LiHe⁴⁺ at a bond length of 0.3: a lower bound from the local energy of a combination of Slater functions

An electron moves around these fixed nuclei, with positions (x, y, z) in bohr:
  1: charge 3 at (0, 0, −0.069)
  2: charge 2 at (0, 0, 0.231)
E is the ground-state energy. In atomic units, without the constant repulsion between the nuclei, H = −∇²/2 + V, where V is the sum over the nuclei of −(charge)/(distance from the nucleus). Write Δ for ∇².
A variational calculation with many Gaussians gives E ≈ −9.995 (computed). The task is to prove a lower bound without a basis set.

Terms that are alike share a coefficient, and are written as sums:
  Σ is over all the nuclei
  Σ_A is over nucleus 1
  Σ_B is over nucleus 2
  Σ_K is over the pair (1, 2), 0.30 apart
Inside a sum, a is the electron's distance from the first nucleus and b from the second. So |∇a| = 1 and Δa = 2/a, and c = ∇a·∇b is the cosine of the angle between the directions to the two nuclei. Also r² = x² + y² + z².

For a positive function P, which may have cusps but no kink across a surface, the local energy of φ = P is
  W = Hφ/φ = V − ΔP/(2P).
For any state ψ, integration by parts gives ⟨ψ|H − W|ψ⟩ = ∫|∇ψ − ψ∇φ/φ|²/2 ≥ 0, so E ≥ inf W (Barta's inequality). If P is a linear combination of fixed functions, W ≥ a given bound is one linear constraint on the coefficients for each point, so the best bound comes from linear programs, and needs no integrals. Only a few constraints are active. Adding a multiple of f to P changes W at the rate ((V − W)f − Δf/2)/P. The sum of these rates, weighted by the active constraints' Lagrange multipliers, is the rate at which the best bound starts to change, so it gives the coefficient's sign. The exception is an f that outgrows P far away, as a negative coefficient would then make P negative. Limits are for ε → 0⁺. Where W diverges, the constraint is that its leading coefficient is not negative, and the rates are those of that coefficient. The rates use the printed coefficients. Multipliers and optimized values are only computed. The multipliers add up to 1, apart from those where W diverges, and negligible ones are left out. “Proved” means that P > 0 and W ≥ the bound were verified for all configurations by interval arithmetic on boxes, with 1/r as a coordinate far away, and with each pole bounded through its coefficient. Proved bounds are rounded down, and the gaps and their percentages come from the bounds and E as printed.

Far away, W tends to −k²/2 if P falls off as exp(−kr), so the bound can only approach E if k ≤ √(−2E) ≈ 4.47. Start with equal orbitals on all the nuclei, P = Σ(exp(−4.2a)). At a nucleus, W has a pole with coefficient 4.2/P minus the charge. For one nucleus of each kind:
  nucleus 1: P ≈ 1.284, coefficient 0.271
  nucleus 2: P ≈ 1.284, coefficient 1.271
No pole is negative, and E ≥ −15.2 is proved, which leaves a gap of 5.2 to the computed E. W is lowest at (0, 0, 0.04), 0.11 from nucleus 1, which is constraint (1).

Each new term comes from a scan of simple ones, with exponents and constants sized from the variational calculation. Every candidate in turn is added, with all the coefficients roughly optimized, and is set aside if that fails or makes them very large. One of the rest is picked by how close its bound comes to the computed E, with a penalty for a long formula. The other candidates shown are sampled afterwards, favouring those that gain, but leaving out any that beat it or nearly tie. Pairs of the candidates shown are tried too, though some may be skipped. A pair is kept only if it looks clearly better than those tried that include the term picked and have no tiny coefficient. The search also tries dropping a term that it added earlier. These tries are reported only when they are adopted.

Round 1. About 55 candidates are tried for a term βf, including these:
  f = Σ_K(exp(−4.2a)/(1 + b)), Δf = Σ_K((−8.4/(a(1 + b)) + 17.64/(1 + b) − 2/(b(1 + b)²) + 8.4c/(1 + b)² + 2/(1 + b)³) exp(−4.2a)).
  f = Σ_K(exp(−4.2a − 2.1b)), Δf = Σ_K((−8.4/a − 4.2/b + 4.41(5 + 4c)) exp(−4.2a − 2.1b)).
  f = z² exp(−6√(0.1 + r²)), Δf = (2 + 36r²z²/(0.1 + r²) + 6r²z²/((0.1 + r²)√(0.1 + r²)) − 42z²/√(0.1 + r²)) exp(−6√(0.1 + r²)).
  f = Σ_A(exp(−4.2a)), Δf = Σ_A((17.64 − 8.4/a) exp(−4.2a)).
With all the coefficients optimized again:
  f | rate at (1) | best β | bound
  Σ_K(exp(−4.2a)/(1 + b)) | 6.9 | 1.9 | −11.4
  Σ_K(exp(−4.2a − 2.1b)) | 9.6 | 0.84 | −11.5
  z² exp(−6√(0.1 + r²)) | −0.13 | −6.1 | −14.4
  Σ_A(exp(−4.2a)) | 4.0 | 0.60 | −14.2
Keep Σ_K(exp(−4.2a)/(1 + b)), so that P = Σ(exp(−4.2a)) + β Σ_K(exp(−4.2a)/(1 + b)).
With β = 2, E ≥ −11.45 is proved, which leaves a gap of 1.5.
At the optimum, the active constraint is:
  (1) (0.2, 0, 0.12), 0.23 from nucleus 2: multiplier 1

Round 2. About 55 candidates are tried for a term γf, including these:
  f = Σ_K(a exp(−4.2b)), Δf = Σ_K((2/a − 8.4a/b + 17.64a − 8.4c) exp(−4.2b)). It outgrows P far away, so γ ≥ 0.
  f = Σ_K(exp(−4.2a)/(0.3 + b)), Δf = Σ_K((−8.4/(a(0.3 + b)) + 17.64/(0.3 + b) − 2/(b(0.3 + b)²) + 8.4c/(0.3 + b)² + 2/(0.3 + b)³) exp(−4.2a)).
  f = z exp(−6√(0.1 + r²)), Δf = (36r²z/(0.1 + r²) + 6r²z/((0.1 + r²)√(0.1 + r²)) − 30z/√(0.1 + r²)) exp(−6√(0.1 + r²)).
  f = Σ_K(exp(−2.1a − 2.1b)), Δf = Σ_K((−4.2/a − 4.2/b + 8.82(1 + c)) exp(−2.1a − 2.1b)).
With all the coefficients optimized again:
  f | rate at (1) | best γ | bound
  Σ_K(a exp(−4.2b)) | −0.63 | no gain (meaning under about 1% of what is left to gain)
  Σ_K(exp(−4.2a)/(0.3 + b)) | 0.26 | no gain
  z exp(−6√(0.1 + r²)) | 0.20 | 2.1 | −11.06
  Σ_K(exp(−2.1a − 2.1b)) | 0.82 | 3.3 | −10.57
Keep Σ_K(exp(−2.1a − 2.1b)), so that P = Σ(exp(−4.2a)) + β Σ_K(exp(−4.2a)/(1 + b)) + γ Σ_K(exp(−2.1a − 2.1b)).
With γ = 3 and β = 3, E ≥ −10.58 is proved, which leaves a gap of 0.59.
At the optimum, the active constraint is:
  (1) (0.32, 0, −0.16), 0.33 from nucleus 1: multiplier 1

Round 3. So far k = 4.2. Try other values in P = Σ(exp(−ka)) + β Σ_K(exp(−ka)/(1 + b)) + γ Σ_K(exp(−0.5ka − 0.5kb)), optimizing the coefficients for each:
  k = 3.2: −15.40
  k = 3.5: −12.64
  k = 3.8: −10.64
  k = 4.2: −10.57
  k = 4.4: −10.87
So k stays at 4.2.

Round 4. About 50 candidates are tried for a term δf, including these:
  f = Σ_K((a + b)² exp(−2.1a − 2.1b)), Δf = Σ_K((4(a + b)/a − 4.2(a + b)²/a + 4(a + b)/b − 4.2(a + b)²/b + 4(1 + c) − 16.8(1 + c)(a + b) + 8.82(1 + c)(a + b)²) exp(−2.1a − 2.1b)). It outgrows P far away, so δ ≥ 0.
  f = Σ_K(exp(−4.2a − 2.1b)).
  f = Σ_B(exp(−6a)), Δf = Σ_B((36 − 12/a) exp(−6a)).
  f = Σ_B(exp(−4.2a)), Δf = Σ_B((17.64 − 8.4/a) exp(−4.2a)).
With all the coefficients optimized again:
  f | rate at (1) | best δ | bound
  Σ_K((a + b)² exp(−2.1a − 2.1b)) | 0.11 | 0.14 | −10.56
  Σ_K(exp(−4.2a − 2.1b)) | −0.24 | −2.8 | −10.20
  Σ_B(exp(−6a)) | −0.30 | −0.33 | −10.45
  Σ_B(exp(−4.2a)) | −0.25 | −0.71 | −10.28
Keep Σ_K(exp(−4.2a − 2.1b)), so that P = Σ(exp(−4.2a)) + β Σ_K(exp(−4.2a)/(1 + b)) + γ Σ_K(exp(−2.1a − 2.1b)) + δ Σ_K(exp(−4.2a − 2.1b)).
With δ = −2.8, γ = 5.7 and β = 5.3, E ≥ −10.21 is proved, which leaves a gap of 0.22.
At the optimum, the active constraints are:
  (1) (0.22, 0, −0.02), 0.23 from nucleus 1: multiplier 0.85
  (2) (0.05, 0, 0.34), 0.12 from nucleus 2: multiplier 0.15

Round 5. About 45 candidates are tried for a term ηf, including these:
  f = Σ_K(a exp(−4.2b)). It outgrows P far away, so η ≥ 0.
  f = exp(−6√(0.1 + r²)), Δf = (36r²/(0.1 + r²) + 6r²/((0.1 + r²)√(0.1 + r²)) − 18/√(0.1 + r²)) exp(−6√(0.1 + r²)).
  f = Σ_K(ab exp(−3a − 3b)), Δf = Σ_K((2a/b + 2b/a − 6a(2 + c) − 6b(2 + c) + 2c + 18ab(1 + c)) exp(−3a − 3b)).
  f = Σ_B(a exp(−4.2a)), Δf = Σ_B((2/a − 16.8 + 17.64a) exp(−4.2a)). It outgrows P far away, so η ≥ 0.
  f = Σ_K((a² − b²) exp(−15a)), Δf = Σ_K((−90a + 30b²/a + 225a² − 225b² + 60bc) exp(−15a)).
  f = Σ_K(exp(−4.2a)/(0.3 + b)).
  f = Σ_K((a + b)² exp(−2.1a − 2.1b)). It outgrows P far away, so η ≥ 0.
With all the coefficients optimized again:
  f | rates at (1), (2) | weighted sum | best η | bound
  Σ_K(a exp(−4.2b)) | −0.26, 1.3 | −0.026 | no gain
  exp(−6√(0.1 + r²)) | 0.17, −0.15 | 0.12 | 1.2 | −10.122
  Σ_K(ab exp(−3a − 3b)) | −0.0089, −0.099 | −0.022 | −5.9 | −10.116
  Σ_B(a exp(−4.2a)) | −0.042, −0.52 | −0.11 | no gain
  Σ_K((a² − b²) exp(−15a)) | 0.053, −0.0034 | 0.045 | 0.35 | −10.185
  Σ_K(exp(−4.2a)/(0.3 + b)) | −0.041, −1.1 | −0.20 | −0.25 | −10.163
  Σ_K((a + b)² exp(−2.1a − 2.1b)) | −0.39, −0.69 | −0.44 | no gain
Keep Σ_K(ab exp(−3a − 3b)), so that P = Σ(exp(−4.2a)) + β Σ_K(exp(−4.2a)/(1 + b)) + γ Σ_K(exp(−2.1a − 2.1b)) + δ Σ_K(exp(−4.2a − 2.1b)) + η Σ_K(ab exp(−3a − 3b)).
With η = −6, δ = −4.8, γ = 8 and β = 6.97, E ≥ −10.118 is proved, which leaves a gap of 0.12.
At the optimum, the active constraints are:
  (1) (0.19, 0, −0.01), 0.20 from nucleus 1: multiplier 0.61
  (2) (0, 0, 0.5), 0.27 from nucleus 2: multiplier 0.39

Round 6. About 45 candidates are tried for a term ζf, including these:
  f = Σ_K((b² − a²) exp(−6b)), Δf = Σ_K((12a²/b − 36b − 36a² + 24ac + 36b²) exp(−6b)).
  f = Σ_K(ab exp(−7.5a − 7.5b)), Δf = Σ_K((2a/b + 2b/a − 15a(2 + c) − 15b(2 + c) + 2c + 112.5ab(1 + c)) exp(−7.5a − 7.5b)).
  f = Σ_K((a + b)² exp(−2.1a − 2.1b)). It outgrows P far away, so ζ ≥ 0.
  f = Σ_K(exp(−4.2a)/(0.3 + b)).
  f = Σ_B(a exp(−4.2a)). It outgrows P far away, so ζ ≥ 0.
  f = Σ_K((a² − b²) exp(−15a)).
  f = Σ_B(a² exp(−4.2a)), Δf = Σ_B((6 − 25.2a + 17.64a²) exp(−4.2a)). It outgrows P far away, so ζ ≥ 0.
With all the coefficients optimized again:
  f | rates at (1), (2) | weighted sum | best ζ | bound
  Σ_K((b² − a²) exp(−6b)) | 0.079, −0.41 | −0.11 | −1.8 | −10.047
  Σ_K(ab exp(−7.5a − 7.5b)) | 0.0050, −0.0022 | 0.0022 | 14 | −10.090
  Σ_K((a + b)² exp(−2.1a − 2.1b)) | −0.40, 0.084 | −0.21 | no gain
  Σ_K(exp(−4.2a)/(0.3 + b)) | 0.15, −0.65 | −0.16 | −0.33 | −10.071
  Σ_B(a exp(−4.2a)) | −0.065, 0.26 | 0.062 | 0.41 | −10.099
  Σ_K((a² − b²) exp(−15a)) | 0.058, −0.0013 | 0.035 | 0.47 | −10.101
  Σ_B(a² exp(−4.2a)) | −0.062, −0.072 | −0.066 | no gain
Keep Σ_K((b² − a²) exp(−6b)), so that P = Σ(exp(−4.2a)) + β Σ_K(exp(−4.2a)/(1 + b)) + γ Σ_K(exp(−2.1a − 2.1b)) + δ Σ_K(exp(−4.2a − 2.1b)) + η Σ_K(ab exp(−3a − 3b)) + ζ Σ_K((b² − a²) exp(−6b)).
With ζ = −2, η = −15, δ = −12.3, γ = 19.13 and β = 16.64, E ≥ −10.048 is proved, which leaves a gap of 0.053.
At the optimum, the active constraints are:
  (1) (0, 0, −0.42), 0.35 from nucleus 1: multiplier 0.5
  (2) (0.11, 0, 0.02), 0.14 from nucleus 1: multiplier 0.21
  (3) (0.15, 0, 0.22), 0.15 from nucleus 2: multiplier 0.18
  (4) (0.27, 0, 0.36), 0.30 from nucleus 2: multiplier 0.11

Round 7. About 40 candidates are tried for a term κf, including these:
  f = Σ_A(a exp(−6a)), Δf = Σ_A((2/a − 24 + 36a) exp(−6a)).
  f = Σ_K((a + b)² exp(−2.1a − 2.1b)). It outgrows P far away, so κ ≥ 0.
  f = Σ_K((b² − a²) exp(−15b)), Δf = Σ_K((30a²/b − 90b − 225a² + 60ac + 225b²) exp(−15b)).
  f = Σ_B(exp(−15a)), Δf = Σ_B((225 − 30/a) exp(−15a)).
  f = z² exp(−6√(0.1 + r²)).
With all the coefficients optimized again:
  f | rates at (1), (2), (3), (4) | weighted sum | best κ | bound
  Σ_A(a exp(−6a)) | 0.069, −0.013, −0.015, −0.0042 | 0.029 | 0.39 | −10.040
  Σ_K((a + b)² exp(−2.1a − 2.1b)) | 0.086, −0.27, −0.24, 0.022 | −0.054 | no gain
  Σ_K((b² − a²) exp(−15b)) | −0.00026, 0.012, 0.032, 0.017 | 0.010 | 0.15 | −10.045
  Σ_B(exp(−15a)) | −0.0013, −0.15, −0.29, −0.16 | −0.10 | −0.014 | −10.045
  z² exp(−6√(0.1 + r²)) | 0.033, −0.010, 0.0032, 0.013 | 0.016 | 2.5 | −10.031
Keep z² exp(−6√(0.1 + r²)), so that P = Σ(exp(−4.2a)) + β Σ_K(exp(−4.2a)/(1 + b)) + γ Σ_K(exp(−2.1a − 2.1b)) + δ Σ_K(exp(−4.2a − 2.1b)) + η Σ_K(ab exp(−3a − 3b)) + ζ Σ_K((b² − a²) exp(−6b)) + κz² exp(−6√(0.1 + r²)).
With κ = 2, ζ = −3, η = −19, δ = −15, γ = 23.7 and β = 20.31, E ≥ −10.032 is proved, which leaves a gap of 0.037.

In all, P = Σ(exp(−4.2a)) + 20.31 Σ_K(exp(−4.2a)/(1 + b)) + 23.7 Σ_K(exp(−2.1a − 2.1b)) − 15 Σ_K(exp(−4.2a − 2.1b)) − 19 Σ_K(ab exp(−3a − 3b)) − 3 Σ_K((b² − a²) exp(−6b)) + 2z² exp(−6√(0.1 + r²))
gives E ≥ −10.032. The gap is 0.37% of the binding energy, −E.